Counting the levels of a Coulomb-plus-square-root potential for strangeonium

In the continuum in three dimensions, H = −2∇² + V(r), in GeV and GeV⁻¹, for two quarks of mass 0.5, with V(r) = −0.2/r + 0.7√r. For E = 3.4, 3 and 2.6, limit the number N(ℓ) of levels below E with angular momentum ℓ, and the total Σ(2ℓ + 1)N(ℓ).

Limits and their constants are rounded outwards to the digits shown (lower ones down, upper ones up), before being turned into whole counts; bounds on q may have an extra margin. The tables' limits and the percentages come from the printed numbers.

In t = ln r, N(ℓ) counts the levels of −d²/dt² − q below −λ², where λ = ℓ + ½ and q = r²(E − V)/2. At E = 3.4, q = 0.1r + 1.7r² − 0.35r^(5/2), which peaks at r ≈ 15 and vanishes at 23.7. As q ≤ 79.03 ≤ 9.5², only ℓ ≤ 8 can count (Hardy). Each nodal interval needs its own share of ∫q₊^p dt, where q₊ = max(q, 0) (Bargmann for p = 1, otherwise Glaser–Martin–Grosse–Thirring):
∫q₊ dt ≈ 96.983, times 1/2, gives N ≤ 48.492/λ
∫q₊² dt ≈ 5189.0, times 3/16, gives N ≤ 973.0/λ³
∫q₊⁴ dt ≈ 2.2413×10⁷, times 945/8192, gives N ≤ 2586000/λ⁷
∫√q₊ dt ≈ 16.830, times 2/π, gives N ≤ 10.72, as V is monotonic (Calogero–Cohn)
Solvable wells in t, with y ∝ r^b, give both limits. Morse's c + A(2y − y²) has ⌈(√A − √(λ² − c))/|b| − ½⌉ levels. Pöschl and Teller's c + Ay/(1 + y)² has ⌈(√(A + b²/4) − 2√(λ² − c))/b − ½⌉ levels. A negative count means none. Interval arithmetic proves:
(a) Aimed at ℓ = 0, y = (r/15)^(3/2) allows q ≥ −5.34 + 82(2y − y²), so N ≥ ⌈5.536 − 2√(λ² + 5.34)/3⌉.
(b) Aimed at ℓ = 6, y = (r/14)⁴ allows q ≤ 26.17 + 232y/(1 + y)², so N ≤ ⌈3.341 − √(λ² − 26.17)/2⌉ for λ² > 26.17.
(c) Aimed at ℓ = 0, y = (r/15)^(5/4) allows q ≤ 0.01 + 80(2y − y²), so N ≤ ⌈6.656 − 4√(λ² − 0.01)/5⌉.
The table has the three integral limits that depend on λ, which are to be rounded down, and the lettered ones, which are to be rounded up. Then come the range that all the limits prove, Calogero and Cohn's included, and the true N from a validated node count.
ℓ | p=1 | p=2 | p=4 | (a) | (b) | (c) | proved | N
0 | 96.99 | 7790 | 332000000 | 3.95 | none | 6.27 | 4–7 | 5
1 | 32.4 | 289 | 152000 | 3.69 | none | 5.46 | 4–6 | 4
2 | 19.4 | 62.3 | 4240 | 3.26 | none | 4.66 | 4–5 | 4
3 | 13.9 | 22.7 | 402 | 2.73 | none | 3.86 | 3–4 | 3
4 | 10.8 | 10.7 | 69.3 | 2.16 | none | 3.06 | 3–4 | 3
5 | 8.82 | 5.85 | 16.99 | 1.55 | 2.34 | 2.26 | 2–3 | 2
6 | 7.47 | 3.55 | 5.28 | 0.93 | 1.34 | 1.46 | 1–2 | 2
7 | 6.47 | 2.31 | 1.94 | 0.30 | 0.60 | 0.66 | 1 | 1
8 | 5.71 | 1.59 | 0.81 | −0.34 | −0.05 | −0.14 | 0 | 0
The total, 148, is bracketed by 4 + 12 + 20 + 21 + 27 + 22 + 13 + 15 = 134 and 7 + 18 + 25 + 28 + 36 + 33 + 26 + 15 = 188. For ℓ ≤ 8, Bargmann alone allows 822, and all the integrals 359. Numerically, as λ rises from ½, N drops at λ ≈ 1.4851, 3.2062, 4.8725, 6.5004 and 8.0996. These have Σλ ≈ 24.1638 and Σλ³ ≈ 957.952, which are 50% and 98% of their Lieb–Thirring limits, 48.492 and 973.0.

At E = 3, q = 0.1r + 1.5r² − 0.35r^(5/2), which peaks at r ≈ 12 and vanishes at 18.5. As q ≤ 42.64 ≤ 7.5², only ℓ ≤ 6 can count. The integrals are about 52.447, 1512.9, 1901500 and 12.434, so N ≤ 26.23/λ, 283.7/λ³, 219400/λ⁷ and 7.92.
(a) Aimed at ℓ = 4, y = (r/12)^(3/2) allows q ≥ −9.79 + 52(2y − y²), so N ≥ ⌈4.307 − 2√(λ² + 9.79)/3⌉.
(b) Aimed at ℓ = 0, y = (r/11)^(3/2) allows q ≥ −1.02 + 35(2y − y²), so N ≥ ⌈3.444 − 2√(λ² + 1.02)/3⌉.
(c) Aimed at ℓ = 4, y = (r/11)⁴ allows q ≤ 14.88 + 120y/(1 + y)², so N ≤ ⌈2.284 − √(λ² − 14.88)/2⌉ for λ² > 14.88.
(d) Aimed at ℓ = 0, y = (r/12)^(5/4) allows q ≤ 0.01 + 43(2y − y²), so N ≤ ⌈4.746 − 4√(λ² − 0.01)/5⌉.
ℓ | p=1 | p=2 | p=4 | (a) | (b) | (c) | (d) | proved | N
0 | 52.5 | 2270 | 28100000 | 2.19 | 2.69 | none | 4.36 | 3–5 | 4
1 | 17.5 | 84.1 | 12900 | 1.99 | 2.23 | none | 3.55 | 3–4 | 3
2 | 10.5 | 18.2 | 360 | 1.63 | 1.64 | none | 2.75 | 2–3 | 2
3 | 7.50 | 6.62 | 34.2 | 1.17 | 1.01 | none | 1.95 | 2 | 2
4 | 5.83 | 3.12 | 5.88 | 0.65 | 0.36 | 1.13 | 1.15 | 1–2 | 1
5 | 4.77 | 1.71 | 1.45 | 0.08 | −0.29 | 0.33 | 0.35 | 1 | 1
6 | 4.04 | 1.04 | 0.45 | −0.51 | −0.95 | −0.33 | −0.45 | 0 | 0
The total, 57, is bracketed by 3 + 9 + 10 + 14 + 9 + 11 = 56 and 5 + 12 + 15 + 14 + 18 + 11 = 75.

At E = 2.6, q = 0.1r + 1.3r² − 0.35r^(5/2), which peaks at r ≈ 8.9 and vanishes at 13.9. As q ≤ 21.16 ≤ 5.5², only ℓ ≤ 4 can count. The integrals are about 26.130, 373.58, 115580 and 8.8382, so N ≤ 13.07/λ, 70.05/λ³, 13340/λ⁷ and 5.63.
(a) Aimed at ℓ = 3, y = (r/8.9)^(3/2) allows q ≥ −1.88 + 23(2y − y²), so N ≥ ⌈2.697 − 2√(λ² + 1.88)/3⌉.
(b) Aimed at ℓ = 0, y = (r/8.4)^(3/2) allows q ≥ −0.53 + 18(2y − y²), so N ≥ ⌈2.328 − 2√(λ² + 0.53)/3⌉.
(c) Aimed at ℓ = 3, y = (r/8.9)^(5/4) allows q ≤ 0.16 + 21(2y − y²), so N ≤ ⌈3.167 − 4√(λ² − 0.16)/5⌉.
(d) Aimed at ℓ = 0, y = (r/8.4)^(5/4) allows q ≤ 0.01 + 22(2y − y²), so N ≤ ⌈3.253 − 4√(λ² − 0.01)/5⌉.
ℓ | p=1 | p=2 | p=4 | (a) | (b) | (c) | (d) | proved | N
0 | 26.2 | 561 | 1710000 | 1.72 | 1.73 | 2.93 | 2.87 | 2–3 | 3
1 | 8.72 | 20.8 | 781 | 1.34 | 1.21 | 2.02 | 2.06 | 2–3 | 2
2 | 5.23 | 4.49 | 21.9 | 0.79 | 0.59 | 1.20 | 1.26 | 1–2 | 1
3 | 3.74 | 1.64 | 2.08 | 0.19 | −0.06 | 0.39 | 0.46 | 1 | 1
4 | 2.91 | 0.77 | 0.36 | −0.44 | −0.72 | −0.41 | −0.34 | 0 | 0
The total, 21, is bracketed by 2 + 6 + 5 + 7 = 20 and 3 + 9 + 10 + 7 = 29.